Error bounds on the O7–C8 spin correlation in o-quinone methide

o-Quinone methide, C₇H₆O, is the planar ring C(O)–C(CH₂)–CH–CH–CH–CH, numbered 1 to 6 in that order, with O7 on C1 and C8 on C2. The ring atoms lie on a circle in the yz plane, with z pointing from its centre to C1 and numbers increasing from +z towards +y, and outside bonds are radial (120° angles within substituents). It has C1–C2 = 1.51, C2–C3 = 1.46, C3–C4 = 1.36, C4–C5 = 1.45, C5–C6 = 1.36, C6–C1 = 1.47, C1–O7 = 1.23, C2–C8 = 1.35 and C–H = 1.09 Å. Ĥ is the Coulomb Hamiltonian of 8 π electrons (48 more are frozen) in 8 orbitals: π₁² π₂² π₃² π₄² of Hartree–Fock (RHF) in cc-pVDZ, and the 4 virtual π combinations closest to the STO-3G space. Its rounded integrals define a finite-basis problem, not the continuum one. Energies are in mEh, with totals counted from E(RHF) = −343.417 Eh. The Fock levels are π₁ −551, π₂ −462 (28% on O7), π₃ −402, π₄ −309, π₅ 112 (28% on C8), π₆ 273 (29% on C1), π₇ 286 (27% on C5) and π₈ 456 (19% each on C1 and C2). Percentages are uncertified weights of orbitals on atoms and, below, of vectors in excitations i → a of the RHF determinant (only the largest are listed).

ψ is the lowest of 1764 ¹A′ states (in Cs), and A is the O7–C8 spin correlation, the scalar product of the π spins on the two atoms. Operators are projected on these states. Atomic orbitals are the valence STO-3G functions, projected on the active orbitals and Löwdin-orthogonalized. Enclose ⟨A⟩ in ψ from the means E, a and standard deviations σ, Δ of Ĥ, A in trial states φ: the normalized Møller–Plesset wavefunctions through a given order. A sharp floor under the second level may be used. Bounds are rounded outwards. Widths are taken from the printed bounds; other table entries, intermediate steps and diagnostics use unrounded values.

As an exception, ratios quoted in the text come from the printed numbers. Bounds on sin θ are rounded up, and the worst-case cos θ down.

On the ¹A′ states, verified factorizations give A₋ = −0.75 ≤ A ≤ A₊ = 0.25. The determinant's Δ² = 0.224² is 5.1% π₂ π₄ → π₅², 5.0% π₁ π₃ → π₅² and 4.7% π₂ π₃ → π₅², and its σ² = 278² is 6.7% π₃ π₄ → π₅ π₇, 5.8% π₁ π₂ → π₅ π₆ and 5.5% π₂ π₄ → π₅ π₆. The second ¹A′ level (43% π₄ → π₅), rounded down, is β = 148. A verified Cholesky factorization of Ĥ − β plus a rank-one term proves that only ψ lies below it (this step needs the whole matrix, and is not timed below).

Write ψ = φ cos θ + χ sin θ, with χ ⊥ φ. Any admixture of levels above β adds to the spread of φ's energy, so (Temple, Eckart) tan θ ≤ σ/(β − E), which for order 1 is 126.6/(148 + 77.7): at worst, sin θ = 0.490 and cos θ = 0.8717. If B ⪰ 0 has mean b in φ, Cauchy–Schwarz gives ⟨B⟩ ≥ ⟨ψ|B|φ⟩²/b ≥ (b cos θ − Δ sin θ)²/b for a positive bracket (Weinhold). Here a = −0.033 and Δ = 0.2667. For B = A + 0.75 the bracket is 0.717×0.8717 − 0.2667×0.490 = 0.494, so ⟨A⟩ ≥ −0.75 + 0.494²/0.717 ≈ −0.41. For B = 0.25 − A the bracket is 0.283×0.8717 − 0.2667×0.490 = 0.116, so ⟨A⟩ ≤ 0.25 − 0.116²/0.283 ≈ 0.21.

The same steps for each trial state, with the milliseconds taken to find it, give:
φ | dimension | ms | E | σ | a | Δ | sin θ ≤ | lower | upper
RHF | 1 | <0.1 | 0.0 | 278 | −0.022 | 0.224 | 0.883 | −0.73 | A₊
order 1 | 153 | 3 | −77.7 | 127 | −0.033 | 0.267 | 0.490 | −0.41 | 0.21
order 2 | 1195 | 5 | −94.2 | 72.2 | −0.042 | 0.290 | 0.286 | −0.25 | 0.12
order 3 | 1747 | 8 | −99.2 | 43.8 | −0.047 | 0.304 | 0.175 | −0.17 | 0.06
order 4 | 1764 | 11 | −100.9 | 26.8 | −0.051 | 0.312 | 0.108 | −0.13 | 0.02
order 6 | 1764 | 16 | −101.7 | 9.56 | −0.055 | 0.319 | 0.0383 | −0.081 | −0.030
order 8 | 1764 | 21 | −101.7 | 3.15 | −0.057 | 0.322 | 0.0127 | −0.066 | −0.048

The RHF value, −0.0224, is first excluded by order 6, and order 8 proves that correlation in this space lowers ⟨A⟩ by 0.025 to 0.044. ⟨A⟩ is negative, as order 6 is the first to prove. The width at order 8 is 51% of 0.0354, the distance from RHF's −0.0224 to the uncertified true −0.0578.

Diagonalization (uncertified) gives E₀ = −101.75 and ⟨A⟩ = −0.0578, and locates the slack. For some of the trial states, the table compares the bound on sin θ that an exact E₀ would allow with the true value, and then shows what the error χ is made of and how much it changes ⟨A⟩:
φ | E − E₀ | Eckart's √((E − E₀)/(β − E₀)) | true sin θ | χ | unsigned cosine of χ and (A − a)φ | linear term, sin 2θ ⟨χ, Aφ⟩ | ⟨A⟩ − a
order 1 | 24 | 0.32 | 0.21 | 64% doubles | 0.20 | −0.021 | −0.024
order 2 | 7.5 | 0.18 | 0.12 | 47% doubles | 0.22 | −0.015 | −0.016
order 3 | 2.5 | 0.11 | 0.069 | 41% doubles | 0.24 | −0.010 | −0.010
order 4 | 0.86 | 0.059 | 0.039 | 39% doubles | 0.27 | −0.0065 | −0.0067
order 6 | 0.098 | 0.020 | 0.013 | 41% doubles | 0.31 | −0.0025 | −0.0025

At order 2, the bound on sin θ is 2.4 times the truth: it allows for an error only 250 above E₀, while the root-mean-square excitation is 603.

With order 8's sin θ ≤ 0.0127, the same quantity at some other places is bounded too:
place | range | RHF | a | Δ | lower | upper
C1–C2 | [−0.75, 0.25] | −0.026 | −0.036 | 0.300 | −0.044 | −0.028
C2–C3 | [−0.75, 0.25] | −0.043 | −0.066 | 0.332 | −0.075 | −0.057
C3–C4 | [−0.75, 0.25] | −0.295 | −0.418 | 0.379 | −0.428 | −0.407
C4–C5 | [−0.75, 0.25] | −0.047 | −0.070 | 0.337 | −0.079 | −0.061
C5–C6 | [−0.75, 0.25] | −0.294 | −0.419 | 0.378 | −0.429 | −0.409
C6–C1 | [−0.75, 0.25] | −0.041 | −0.053 | 0.315 | −0.061 | −0.044
C1–O7 | [−0.75, 0.25] | −0.268 | −0.390 | 0.378 | −0.400 | −0.380

This proves the order {C5–C6, C3–C4} < C1–O7 < {C4–C5, C2–C3, O7–C8, C6–C1, C1–C2}, whereas RHF puts O7–C8 above C1–C2.